Lowest energy at 10 flux quanta per cell in a hexagonal lattice with plane group p31m

A spinless charge in the infinite plane has H = (−i∇ − A)² + V, with

V = 0.4 C₁ + 0.1 C₂
C₁ = sin(2x − y) − sin(x − 2y) − sin(x + y)
C₂ = sin(3x − 2y) + sin(3x − y) − sin(2x − 3y) − sin(2x + y) − sin(x − 3y) − sin(x + 2y)

The coordinates are the phases bᵢ·r of the cell's reciprocal basis, so ∇² = ∂x² + ∂x∂y + ∂y², with energies in units of ħ²b₁²/2m. Reciprocal vectors G = (h, j) have integer entries, and |G|² = h² + hj + j². Lengths are in units of 1/b₁. The field B = curl A is uniform, and B times the cell's area is 2π × 10. Bound the bottom E₀ of the spectrum.

Bounds are rounded outwards (lower ones down, upper ones up) unless marked ≈, and the factors exp(−X/2) and √(1 − exp(−X)) below are rounded up. Percentages come from the printed numbers.

The cell's area is 4π²/√0.75, so B ≈ 1.378322, and without V the Landau levels are (2n + 1)B. Term by term V ≥ −(0.4×3 + 0.1×6) = −1.8, and subdividing the cell proves V ≥ v = −1.23. Hence E₀ ≥ B + v ≥ 0.148. By the diamagnetic inequality, E₀ is also at least its value with no field, which plane waves put above −0.085. To mix the two, let K = (−i∇ − A)² ≥ B and write H = 0.8K + (0.2K + V). The bracket is at least the bottom of −0.2∇² + V, which plane waves put above −0.396. So E₀ ≥ 0.8B − 0.396 ≥ 0.706, better than either.

Let P project on the lowest Landau level. It turns a wave exp(iG·r) into exp(−X/2) times a unitary, with X = |G|²/2B. These are the waves of V and V²:

wave | G² | sum of coefficients' sizes ≤ | X | exp(−X/2) ≤
C₁ | 3 | 3 | 1.088 | 0.581
C₂ | 7 | 6 | 2.539 | 0.281
C₃ = cos x + cos y + cos(x − y) | 1 | 3 | 0.363 | 0.835
C₄ = cos(2x − y) + cos(x − 2y) + cos(x + y) | 3 | 3 | 1.088 | 0.581
C₅ = cos 2x + cos 2y + cos(2x − 2y) | 4 | 3 | 1.45 | 0.485
C₆ = cos(3x − 2y) + cos(3x − y) + cos(2x − 3y) + cos(2x + y) + cos(x − 3y) + cos(x + 2y) | 7 | 6 | 2.54 | 0.281
C₇ = cos 3x + cos 3y + cos(3x − 3y) | 9 | 3 | 3.26 | 0.196
C₈ = cos(4x − 2y) + cos(2x − 4y) + cos(2x + 2y) | 12 | 3 | 4.35 | 0.114
C₉ = cos(4x − 3y) + cos(4x − y) + cos(3x − 4y) + cos(3x + y) + cos(x − 4y) + cos(x + 3y) | 13 | 6 | 4.72 | 0.095
C₁₀ = cos 4x + cos 4y + cos(4x − 4y) | 16 | 3 | 5.804 | 0.055
C₁₁ = cos(5x − 3y) + cos(5x − 2y) + cos(3x − 5y) + cos(3x + 2y) + cos(2x − 5y) + cos(2x + 3y) | 19 | 6 | 6.89 | 0.032
C₁₂ = cos(5x − 4y) + cos(5x − y) + cos(4x − 5y) + cos(4x + y) + cos(x − 5y) + cos(x + 4y) | 21 | 6 | 7.62 | 0.023
C₁₃ = cos 5x + cos 5y + cos(5x − 5y) | 25 | 3 | 9.07 | 0.011
C₁₄ = cos(6x − 3y) + cos(3x − 6y) + cos(3x + 3y) | 27 | 3 | 9.79 | 0.008
C₁₅ = cos(6x − 4y) + cos(6x − 2y) + cos(4x − 6y) + cos(4x + 2y) + cos(2x − 6y) + cos(2x + 4y) | 28 | 6 | 10.2 | 0.007

So ‖PVP‖ ≤ 1.2×0.581 + 0.6×0.281 = 0.8658. Each wave leaks out of the level with amplitude √(1 − exp(−X)), so the squared coupling to higher levels is at most (1.2×0.815 + 0.6×0.96)² ≤ 2.42. It's also at most ‖PV²P‖, and
V² = 0.27 + 0.09 C₃ − 0.17 C₄ − 0.08 C₅ − 0.05 C₆ + 0.16 C₇ − 0.09 C₈ + 0.04 C₉ + 0.09 C₁₀ − 0.04 C₁₁ + 0.01 C₁₂ + 0.01 C₁₃ − 0.01 C₁₄ − 0.005 C₁₅
makes that at most 0.27 + 0.27×0.835 + 0.51×0.581 + 0.24×0.485 + 0.3×0.281 + 0.48×0.196 + 0.27×0.114 + 0.24×0.095 + 0.27×0.055 + 0.24×0.032 + 0.06×0.023 + 0.03×0.011 + 0.03×0.008 + 0.03×0.007 ≤ 1.17. The two blocks of H are at least B − 0.8658 ≥ 0.5125 and 3B + v ≥ 2.9049. The 2×2 matrix with that diagonal and squared coupling 1.17 gives E₀ ≥ 0.095, which is no improvement. From above, the level's Gaussian state damps each wave by exp(−X). Centred at (0, 2/3)π, where C₁ ≈ −2.598 and C₂ ≈ 0, it gives E₀ ≤ 1.029.

The unitaries for (1, 0) and (0, 1) commute up to exp(±2πi × 1/10), so they reduce to 10×10 clock and shift matrices, times phases exp(iθ₁) and exp(iθ₂). Now let P keep N levels. At each θ, Ritz's method gives an upper bound. Any E < (2N + 1)B + v is a lower one if no eigenvalue falls below it on subtracting [PV²P − (PVP)²]/[(2N + 1)B + v − E] (Schur). The best state's energy is stationary in θ, so a grid of half-spacing δ misses it by at most ½Σ|V(G)|(|h| + |j|)²δ² ≈ 9.40δ², an allowance that the lower bounds include.

N | (2N + 1)B + v | E₀ ≥ | E₀ ≤ | width/(B − E₀) | allowance for θ | time
1 | 2.90 | 0.869 | 0.991 | 28% | 0.0029 | 0.2 s
2 | 5.66 | 0.926 | 0.955 | 6.5% | 0.00032 | 3.2 s
4 | 11.17 | 0.9341 | 0.9363 | 0.50% | 0.00032 | 6.1 s
8 | 22.20 | 0.93448 | 0.93483 | 0.079% | 0.00032 | 19 s

So 0.93448 ≤ E₀ ≤ 0.93483, and the lattice lowers the energy by between 0.44349 and 0.44385. The table's percentages take B − E₀ as 0.44349. The lowest level's upper bound alone finds 87% of the proved 0.44349. At other fields:

flux quanta | B | E₀ | B − E₀
0 | 0 | [−0.085, −0.084] | [0.084, 0.085]
5 | 0.6892 | [0.400, 0.402] | [0.287, 0.290]
10 | 1.378322 | [0.93448, 0.93483] | [0.44349, 0.44385]
20 | 2.7566 | [2.089, 2.091] | [0.665, 0.668]